Charge transfer with four strictly correlated electrons on 9 sites of a square lattice

A finite lattice model has four electrons, at most one per site. The sites are A (0,0), B (1,0), C (2,0), D (3,0), E (1,1), F (2,1), G (3,1), H (2,2), J (3,2):

  A B C D
    E F G
      H J

The screened pair energy 200 exp(−r/2)/r is rounded to w = 121, 70, 37, 29, 17, 15, 13, 9 at squared distances r² = 1, 2, 4, 5, 8, 9, 10, 13. For 0 ≤ x ≤ 0.8 the mean occupations are ρ = A 0.2, B 0.2, C x, D 0.1 + x, E 0.7, F 0.6, G 0.5, H 0.8 − x, J 0.9 − x. A plan is a mixture of configurations (lists of occupied sites) with these means, and V(x) is the least mean repulsion of any plan.

The pair energies are
    B   C   D   E   F   G   H   J
A 121  37  15  70  29  13  17   9
B     121  37 121  70  29  29  17
C         121  70 121  70  37  29
D              29  70 121  29  37
E                 121  37  70  29
F                     121 121  70
G                          70 121
H                             121

Lower bounds. For a potential u on the sites, let c be the least of repulsion minus summed u over the 126 configurations. Averaging over a plan gives V(x) ≥ c + Σ u_i ρ_i(x), a line of slope u_C + u_D − u_H − u_J. Each u below is optimal at the stated x, and a configuration that attains c is in brackets.
1. At x = 0, u = (0, 61, 77, 32, 165, 259, 175, 208, 171) has c = 277 − 548 = −271 (AEGH) and Σuρ = 694.1 − 270x, so V ≥ 423.1 − 270x.
2. At x = 0.8, u = (0, 104, 198, 151, 139, 233, 149, 57, 2) has c = 393 − 582 = −189 (ACDF) and Σuρ = 394.9 + 290x, so V ≥ 205.9 + 290x.
3. Lines 1 and 2 cross at x ≈ 0.39, where u = (0, 71, 77, 28, 126, 218, 155, 104, 92) has c = 230 − 338 = −108 (ADFJ) and Σuρ = 479.5 − 91x, so V ≥ 371.5 − 91x.
4. Lines 1 and 3 cross at x ≈ 0.29, where u = (0, 65, 77, 46, 126, 220, 179, 179, 171) has c = 230 − 437 = −207 (ADFJ) and Σuρ = 624.4 − 227x, so V ≥ 417.4 − 227x.
5. Lines 2 and 3 cross at x ≈ 0.43, where u = (0, 71, 126, 104, 126, 220, 161, 57, 22) has c = 297 − 413 = −116 (ACEG) and Σuρ = 390.7 + 151x, so V ≥ 274.7 + 151x.
6. Lines 1 and 4 cross at x ≈ 0.13, where u = (0, 61, 77, 32, 136, 230, 175, 179, 171) has c = 277 − 490 = −213 (AEGH) and Σuρ = 633.2 − 241x, so V ≥ 420.2 − 241x.
7. Lines 3 and 4 cross at x ≈ 0.34, where u = (0, 71, 77, 28, 126, 218, 155, 155, 143) has c = 230 − 389 = −159 (ADFJ) and Σuρ = 566.2 − 193x, so V ≥ 407.2 − 193x.
8. Lines 2 and 5 cross at x ≈ 0.49, where u = (0, 71, 173, 151, 126, 220, 161, 57, 22) has c = 297 − 460 = −163 (ACEG) and Σuρ = 395.4 + 245x, so V ≥ 232.4 + 245x.
9. Lines 2 and 8 cross at x ≈ 0.59, where u = (0, 86, 198, 155, 141, 239, 155, 61, 22) has c = 391 − 592 = −201 (ACFG) and Σuρ = 420.9 + 270x, so V ≥ 219.9 + 270x.

Upper bounds. At both ends, and wherever the highest line changes, a plan attains it:
x = 0: 0.3 EGHJ + 0.2 BFHJ + 0.1 AEGH + 0.1 AFHJ + 0.1 DEFJ + 0.1 EFGJ + 0.1 EFHJ costs 0.3·448 + 0.2·428 + 0.1·277 + 0.1·367 + 0.1·356 + 0.1·499 + 0.1·532 = 423.1.
Lines 1 and 6, x = 2.9/29 = 0.1: 0.2 BFHJ + 0.2 DEFJ + 0.2 EGHJ + 0.1 AEGH + 0.1 AFHJ + 0.1 CEGH + 0.1 EFGJ costs 0.2·428 + 0.2·356 + 0.2·448 + 0.1·277 + 0.1·367 + 0.1·354 + 0.1·499 = 396.1.
Lines 6 and 4, x = 2.8/14 = 0.2: 0.3 DEFJ + 0.2 BFHJ + 0.2 CEGH + 0.1 AEGH + 0.1 AFGJ + 0.1 EGHJ costs 0.3·356 + 0.2·428 + 0.2·354 + 0.1·277 + 0.1·363 + 0.1·448 = 372.
Lines 4 and 7, x = 10.2/34 = 0.3: 0.3 CEGH + 0.3 DEFJ + 0.1 ADFJ + 0.1 AEGH + 0.1 BFGJ + 0.1 BFHJ costs 0.3·354 + 0.3·356 + 0.1·230 + 0.1·277 + 0.1·428 + 0.1·428 = 349.3.
Lines 7 and 3, x = 35.7/102 = 0.35: 0.35 CEGH + 0.25 DEFJ + 0.1 ADFJ + 0.1 BDFJ + 0.05 AEFJ + 0.05 AEGH + 0.05 BFGH + 0.05 BFGJ costs 0.35·354 + 0.25·356 + 0.1·230 + 0.1·301 + 0.05·328 + 0.05·277 + 0.05·440 + 0.05·428 = 339.65.
Lines 3 and 5, x = 96.8/242 = 0.4: 0.4 CEGH + 0.2 BDFJ + 0.2 DEFJ + 0.1 ADFJ + 0.1 AEFG costs 0.4·354 + 0.2·301 + 0.2·356 + 0.1·230 + 0.1·391 = 335.1.
Lines 5 and 8, x = 42.3/94 = 0.45: 0.35 CEGH + 0.25 DEFJ + 0.2 BDFJ + 0.05 ACEG + 0.05 ACFG + 0.05 ADEF + 0.05 ADFG costs 0.35·354 + 0.25·356 + 0.2·301 + 0.05·297 + 0.05·391 + 0.05·334 + 0.05·369 = 342.65.
Lines 8 and 9, x = 12.5/25 = 0.5: 0.3 CEGH + 0.2 BDFJ + 0.2 DEFJ + 0.1 ACFG + 0.1 ADEF + 0.1 CDEG costs 0.3·354 + 0.2·301 + 0.2·356 + 0.1·391 + 0.1·334 + 0.1·448 = 354.9.
Lines 9 and 2, x = 14/20 = 0.7: 0.3 CDEG + 0.2 BDFJ + 0.2 CDEF + 0.1 ACFG + 0.1 ADEF + 0.1 CEGH costs 0.3·448 + 0.2·301 + 0.2·532 + 0.1·391 + 0.1·334 + 0.1·354 = 408.9.
x = 0.8: 0.3 CDEF + 0.3 CDEG + 0.1 ACDF + 0.1 ACEG + 0.1 BDFG + 0.1 BDFJ costs 0.3·532 + 0.3·448 + 0.1·393 + 0.1·297 + 0.1·448 + 0.1·301 = 437.9.
Mixing neighbouring plans attains it in between, so V is exact throughout. Its greatest sag below its end-to-end chord is 95.4, and relative to that the largest gap was 19% with 2 lines, 8.8% with 3 or 4, 4.4% with 5 to 7 and 2.3% with 8.

At a kink two potentials are optimal, so their difference stops a combination of counts n from fluctuating:
x | slope | in every optimal plan
0.1 | −270 → −241 | n(EFH) = 2
0.2 | −241 → −227 | 7n(D) + 2n(BG) − 5n(EF) = −3, and also n(BDG) = 1
0.3 | −227 → −193 | 3n(B) − n(F) − 9n(D) − 12n(GH) − 14n(J) = −24, and also n(DGHJ) = 2
0.35 | −193 → −91 | n(HJ) = 1
0.4 | −91 → 151 | 76n(D) + 49n(C) + 6n(G) + 2n(F) − 47n(H) − 70n(J) = 8, and also n(CF) = 1
0.45 | 151 → 245 | n(CD) = 1
0.5 | 245 → 270 | 25n(C) + 19n(F) + 15n(BE) + 4n(DH) − 6n(G) = 38, and also n(BCEF) = 2
0.7 | 270 → 290 | 12n(B) + 3n(AC) + 2n(E) + n(DH) − 7n(J) = 6, and also n(EFGJ) = 2
For any bias b between −91 and 151, V(x) − bx is least at x = 0.4.